Pairing of 44 active electrons in levels of a periodic 6×6 tight-binding lattice: quasi-spin bounds

Above two frozen levels, the model keeps six levels at ε = 0, 1, 2, 3, 4, 5 (in model units), with room for Ω = 4, 4, 10, 4, 4, 4 time-reversed pairs. All 44 electrons are paired (seniority 0). With p_j pairs in level j, and S₊ = Σ S_j₊ creating a pair in any state,
H = 2 p₂ + 4 p₃ + 6 p₄ + 8 p₅ + 10 p₆ − G S₊S₋, G = 0.15.
Bound the lowest energy E in this sector.

Bounds are rounded outwards (lower ones down, upper ones up), and the terms that go into them to the safe side. Gaps come from the printed numbers, unless stated otherwise.

The levels are quasi-spins 2, 2, 5, 2, 2, 2, with S_j₊S_j₋ = p_j(Ω_j − p_j + 1). The Fermi sea p = (4, 4, 10, 4, 0, 0) gives E ≤ 72 − 0.15·(4·1 + 4·1 + 10·1 + 4·1) = 68.7. The total quasi-spin is ≤ 15, so its Casimir gives S₊S₋ ≤ 22·9 = 198 and E ≥ 72 − 0.15·198 = 42.3. The state φ that attains 198 fills each level to 11/15, and has energy (11/15)·144 − 29.7 ≤ 75.90.

Schur complement. The state φ draws 22 of 30 places without replacement, so its energy variance is (22·8/29)·[976/30 − (144/30)²] ≤ 57.615. Orthogonal to φ the quasi-spin is ≤ 14, so S₊S₋ ≤ 21·8 and H ≥ 72 − 0.15·168 = 46.8. The lower root of (75.9 − E)(46.8 − E) = 57.615 gives E ≥ 44.93.

Cauchy–Schwarz. Here the hole ordering S₊S₋ = S₋S₊ + 14 does better. With weights w = 0.07, 0.09, 0.27, 0.17, 0.21, 0.19 of sum 1, S₋S₊ ≤ Σ S_j₋S_j₊/w_j, so H ≥ Σ f_j(p_j) − 2.1 with convex f_j:
f₁ = −(0.15/0.07)(p + 1)(4 − p), increments −4.29, 0, 4.29, 8.57
f₂ = 2 p − (0.15/0.09)(p + 1)(4 − p), increments −1.33, 2.00, 5.33, 8.67
f₃ = 4 p − (0.15/0.27)(p + 1)(10 − p), increments −0.44, 0.67, 1.78, 2.89, …, 9.56
f₄ = 6 p − (0.15/0.17)(p + 1)(4 − p), increments 4.24, 6.00, 7.76, 9.53
f₅ = 8 p − (0.15/0.21)(p + 1)(4 − p), increments 6.57, 8.00, 9.43, 10.86
f₆ = 10 p − (0.15/0.19)(p + 1)(4 − p), increments 8.42, 10.00, 11.58, 13.16
The 22 smallest increments end at 8.57 (next: 8.67) and give p = (4, 3, 9, 3, 2, 1), so E ≥ 0 − 0.667 + 30.444 + 14.47 + 11.714 + 5.263 − 2.1 ≥ 59.12.

Two-level pieces. Write H as a sum of five pieces, each with one step of the spectrum and a share of G, so that E is at least the sum of their minima. With q pairs above level k, a piece is tridiagonal in q, for two quasi-spins that Perron–Frobenius makes maximal.
k | piece | quasi-spins | q | lowest ≥
1 | 2 q − 0.0015 S₊S₋ | 2, 13 | 18 to 22 | 35.750
2 | 2 q − 0.0015 S₊S₋ | 4, 11 | 14 to 22 | 27.797
3 | 2 q − 0.054 S₊S₋ | 9, 6 | 4 to 12 | 3.212
4 | 2 q − 0.057 S₊S₋ | 11, 4 | 0 to 8 | −2.932
5 | 2 q − 0.036 S₊S₋ | 13, 2 | 0 to 4 | −4.380
Piece 1 has diagonal (35.751, 37.763, 39.781, 41.805, 43.835) and off-diagonal −0.0015·(√608, √840, √756, √440). Shifted by −35.750, its pivots are 0.00100, 0.645, 4.03, 6.05, 8.1 > 0.
Piece 5 has diagonal (−3.96, −2.68, −1.256, 0.312, 2.024) and off-diagonal −0.036·(√440, √756, √840, √608). Shifted by 4.380, its pivots are 0.420, 0.342, 0.262, 0.530, 4.9 > 0.
Summing all five, E ≥ 59.44.

Barta. No off-diagonal element of H is positive, so E is at least the least local energy Hψ/ψ of any ψ > 0. With the amplitude Π x_j^p_j on each placement of the 22 pairs, Hψ/ψ = Σ 2ε_j p_j − G[22 + (Σ p_j/x_j)(Σ (Ω_j − p_j) x_j)]. For x = 1, 0.826, 0.643, 0.469, 0.232, 0.165, the five lowest of the 1,007 fillings p and the highest are
(4, 4, 10, 4, 0, 0): 72 − 0.15·(22 + 32.924·1.588) ≥ 60.85
(4, 4, 10, 0, 4, 0): 80 − 0.15·(22 + 41.637·2.536) ≥ 60.86
(0, 0, 10, 4, 4, 4): 136 − 0.15·(22 + 65.565·7.304) ≥ 60.86
(4, 0, 6, 4, 4, 4): 120 − 0.15·(22 + 63.344·5.876) ≥ 60.86
(4, 4, 2, 4, 4, 4): 112 − 0.15·(22 + 61.966·5.144) ≥ 60.88
(0, 4, 10, 4, 0, 4): 112 − 0.15·(22 + 53.166·4.928) ≥ 69.39
So E ≥ 60.85.

The projected BCS state (S₁₊ + 0.77 S₂₊ + 0.54 S₃₊ + 0.34 S₄₊ + 0.18 S₅₊ + 0.1 S₆₊)²²|0⟩/22! has a squared norm of about 9.42×10⁻⁹, the t²² coefficient of (1 + t)⁴ (1 + 0.5929 t)⁴ (1 + 0.2916 t)¹⁰ (1 + 0.1156 t)⁴ (1 + 0.0324 t)⁴ (1 + 0.01 t)⁴. It has ⟨p⟩ ≈ 3.86, 3.77, 8.88, 3.01, 1.75, 0.734 and, from unrounded values, Σ 2ε_j⟨p_j⟩ ≤ 82.4408 and ⟨S₊S₋⟩ ≥ 126.0463, so E ≤ 82.4408 − 0.15·126.0463 ≤ 63.534. Barta's least and greatest local energies Hψ/ψ for a converged ψ > 0 (1,007 components, 40 ms) give 63.497 ≤ E ≤ 63.498, with ⟨p⟩ ≈ 3.86, 3.77, 8.91, 3.00, 1.71, 0.740. That upper bound is a gain of 5.202 on the sea, of which this projected state misses 0.69%.

The column G = 0.15 gives the gap from each lower bound above to 63.498, as a share of that gain. The other two use their own gains, and retuned, unrounded bounds.
method | G = 0.0375 | G = 0.15 | G = 0.6 | time
Casimir | 9455% | 407% | 40% | <1 ms
Schur | 10268% | 357% | 21% | <1 ms
Cauchy–Schwarz | 589% | 84% | 29% | 90 ms
two-level pieces | 342% | 78% | 3.1% | 0.1 s
Barta | 517% | 51% | 1.3% | 50 ms